Slicing a valley into transverse oscillators

(a) A particle in two dimensions has H = −∇² + V with V = x⁴ + x/2 + (x²/2 + 1/2)²y² (ħ²/2m = 1). E₀ is its lowest energy. Bound E₀ from below by solving for y at fixed x, and from above by a trial state.
(b) As in (a), with V = x⁴ + 2x + (x²/2 + 1/2)²y².
(c) As in (a), with V = x⁴ + 4x + (x²/2 + 1/2)²y².

Bounds are rounded outwards (lower ones down, upper ones up). Gaps and percentages come from the rounded numbers as printed.

(a) At fixed x the y oscillator has energy at least x²/2 + 1/2. So E₀ is at least the lowest level of a particle on the line, for which now V = x⁴ + x²/2 + x/2 + 1/2. For real W(x), integrating ‖ψ′ + Wψ‖² by parts gives H = A†A + U, with A = d/dx + W and U = V + W′ − W². As A†A ≥ 0, E₀ ≥ inf U, and a number lies under U if the difference can be written with no negative term.

With W = ax, U = x⁴ + (1/2 − a²)x² + x/2 + a + 1/2, and inf U is largest near a = 1.05. For W = x,
  W′ = 1 and W² = x²
  U = x⁴ − x²/2 + x/2 + 3/2
  U − 9/8 = x⁴ − x²/2 + x/2 + 3/8 = (x² − 1/2)² + (1/2)(x + 1/2)² ≥ 0
so E₀ ≥ 9/8 > 1.12.

With W = bx + a, U = x⁴ + (1/2 − b²)x² + (1/2 − 2ab)x − a² + b + 1/2, and inf U is largest near a = 0.211 and b = 1.19. For W = 6x/5 + 1/5,
  W′ = 6/5 and W² = 36x²/25 + 12x/25 + 1/25
  U = x⁴ − 47x²/50 + x/50 + 83/50
  U − 7/5 = x⁴ − 47x²/50 + x/50 + 13/50 = (x² − 1/2)² + (1/100)(x + 1)² + x²/20 ≥ 0
so E₀ ≥ 7/5 = 1.4.

Upper bound, in the plane. Under ψ², let x and y be independent Gaussians with variances α and β, and means x₀ and 0. The Gaussian has ⟨H⟩ = 1/(4α) + 1/(4β) + x₀⁴ + 6x₀²α + 3α² + x₀/2 + β(x₀⁴/4 + 3x₀²α/2 + x₀²/2 + 3α²/4 + α/2 + 1/4), and α = 1/3, β = 2/3 and x₀ = −1/12 give E₀ ≤ 3/4 + 3/8 + 6337/20736 + 42049/124416 < 1.77.

So 1.40 ≤ E₀ ≤ 1.77, a gap of 19% of the zero-point energy (1.91). Numerically (uncertified) E₀ ≈ 1.727. On the same scale the lower bounds 1.12 and 1.40 miss it by 32% and 17%, and the upper by 2.3%. The problem on the line has its level near 1.706, so slicing causes 6.4% of the best lower bound's miss.

(b) At fixed x the y oscillator has energy at least x²/2 + 1/2. So E₀ is at least the lowest level of a particle on the line, for which now V = x⁴ + x²/2 + 2x + 1/2.

With W = ax², U = (1 − a²)x⁴ + x²/2 + (2a + 2)x + 1/2, and inf U is largest near a = −1.00. For W = −x²,
  W′ = −2x and W² = x⁴
  U = x²/2 + 1/2
  U − 1/2 = x²/2 ≥ 0
so E₀ ≥ 1/2 = 0.5.

With W = bx + a, U = x⁴ + (1/2 − b²)x² + (2 − 2ab)x − a² + b + 1/2, and inf U is largest near a = 0.739 and b = 1.35. For W = 4x/3 + 2/3,
  W′ = 4/3 and W² = 16x²/9 + 16x/9 + 4/9
  U = x⁴ − 23x²/18 + 2x/9 + 25/18
  U − 3/4 = x⁴ − 23x²/18 + 2x/9 + 23/36 = (x² − 3/4)² + (2/9)(x + 1/2)² + 1/48 ≥ 0
so E₀ ≥ 3/4 = 0.75.

With W = kx² + bx + a, U = (1 − k²)x⁴ − 2bkx³ + (−2ak − b² + 1/2)x² + (−2ab + 2k + 2)x − a² + b + 1/2, and inf U is largest near a = 0.600, b = 1.05 and k = −0.496. For W = −x²/2 + x + 7/12,
  W′ = 1 − x and W² = x⁴/4 − x³ + 5x²/12 + 7x/6 + 49/144
  U = 3x⁴/4 + x³ + x²/12 − x/6 + 167/144
  U − 9/8 = 3x⁴/4 + x³ + x²/12 − x/6 + 5/144 = (3/4)(x² + 2x/3 − 1/6)² + 1/72 ≥ 0
so E₀ ≥ 9/8 = 1.125.

Upper bound, in the plane. The Gaussian has ⟨H⟩ = 1/(4α) + 1/(4β) + x₀⁴ + 6x₀²α + 3α² + 2x₀ + β(x₀⁴/4 + 3x₀²α/2 + x₀²/2 + 3α²/4 + α/2 + 1/4), and α = 3/10, β = 3/5 and x₀ = −2/5 give E₀ ≤ 5/6 + 5/12 − 541/2500 + 18777/50000 = 70457/50000 < 1.410.

So 1.125 ≤ E₀ ≤ 1.410, a gap of 11% of the zero-point energy (2.53). Numerically (uncertified) E₀ ≈ 1.3375. On the same scale the lower bounds 0.500, 0.750 and 1.125 miss it by 33%, 23% and 8.4%, and the upper by 2.9%. The problem on the line has its level near 1.3100, so slicing causes 13% of the best lower bound's miss.

(c) At fixed x the y oscillator has energy at least x²/2 + 1/2. So E₀ is at least the lowest level of a particle on the line, for which now V = x⁴ + x²/2 + 4x + 1/2.

With W = ax², U = (1 − a²)x⁴ + x²/2 + (2a + 4)x + 1/2, and inf U is largest near a = −0.857. For W = −2x²/3,
  W′ = −4x/3 and W² = 4x⁴/9
  U = 5x⁴/9 + x²/2 + 8x/3 + 1/2
  U + 23/20 = 5x⁴/9 + x²/2 + 8x/3 + 33/20 = (5/9)(x² − 3/4)² + (4/3)(x + 1)² + 1/240 ≥ 0
so E₀ ≥ −23/20 = −1.15.

With W = bx² + a, U = (1 − b²)x⁴ + (1/2 − 2ab)x² + (2b + 4)x + 1/2 − a², and inf U is largest near a = 0.475 and b = −1.00. For W = 1/2 − x²,
  W′ = −2x and W² = x⁴ − x² + 1/4
  U = 3x²/2 + 2x + 1/4
  U + 5/12 = 3x²/2 + 2x + 2/3 = (3/2)(x + 2/3)² ≥ 0
so E₀ ≥ −5/12 > −0.417.

With W = kx² + bx + a, U = (1 − k²)x⁴ − 2bkx³ + (−2ak − b² + 1/2)x² + (−2ab + 2k + 4)x − a² + b + 1/2, and inf U is largest near a = 1.17, b = 0.995 and k = −0.697. For W = −13x²/20 + 21x/20 + 6/5,
  W′ = 21/20 − 13x/10 and W² = 169x⁴/400 − 273x³/200 − 183x²/400 + 63x/25 + 36/25
  U = 231x⁴/400 + 273x³/200 + 383x²/400 + 9x/50 + 11/100
  U − 19/200 = (231/400)(x² + 13x/11 + 1/8)² + (1/272)(x + 51/40)² + 171x²/59840 ≥ 0
so E₀ ≥ 19/200 = 0.095.

Upper bound, in the plane. The Gaussian has ⟨H⟩ = 1/(4α) + 1/(4β) + x₀⁴ + 6x₀²α + 3α² + 4x₀ + β(x₀⁴/4 + 3x₀²α/2 + x₀²/2 + 3α²/4 + α/2 + 1/4), and α = 1/4, β = 1/2 and x₀ = −2/3 give E₀ ≤ 1 + 1/2 − 2093/1296 + 4459/10368 = 121/384 < 0.316.

So 0.095 ≤ E₀ ≤ 0.316, a gap of 6.9% of the zero-point energy (3.22). Numerically (uncertified) E₀ ≈ 0.2181. On the same scale the lower bounds −1.150, −0.417 and 0.095 miss it by 42%, 20% and 3.8%, and the upper by 3.0%. The problem on the line has its level near 0.1811, so slicing causes 30% of the best lower bound's miss.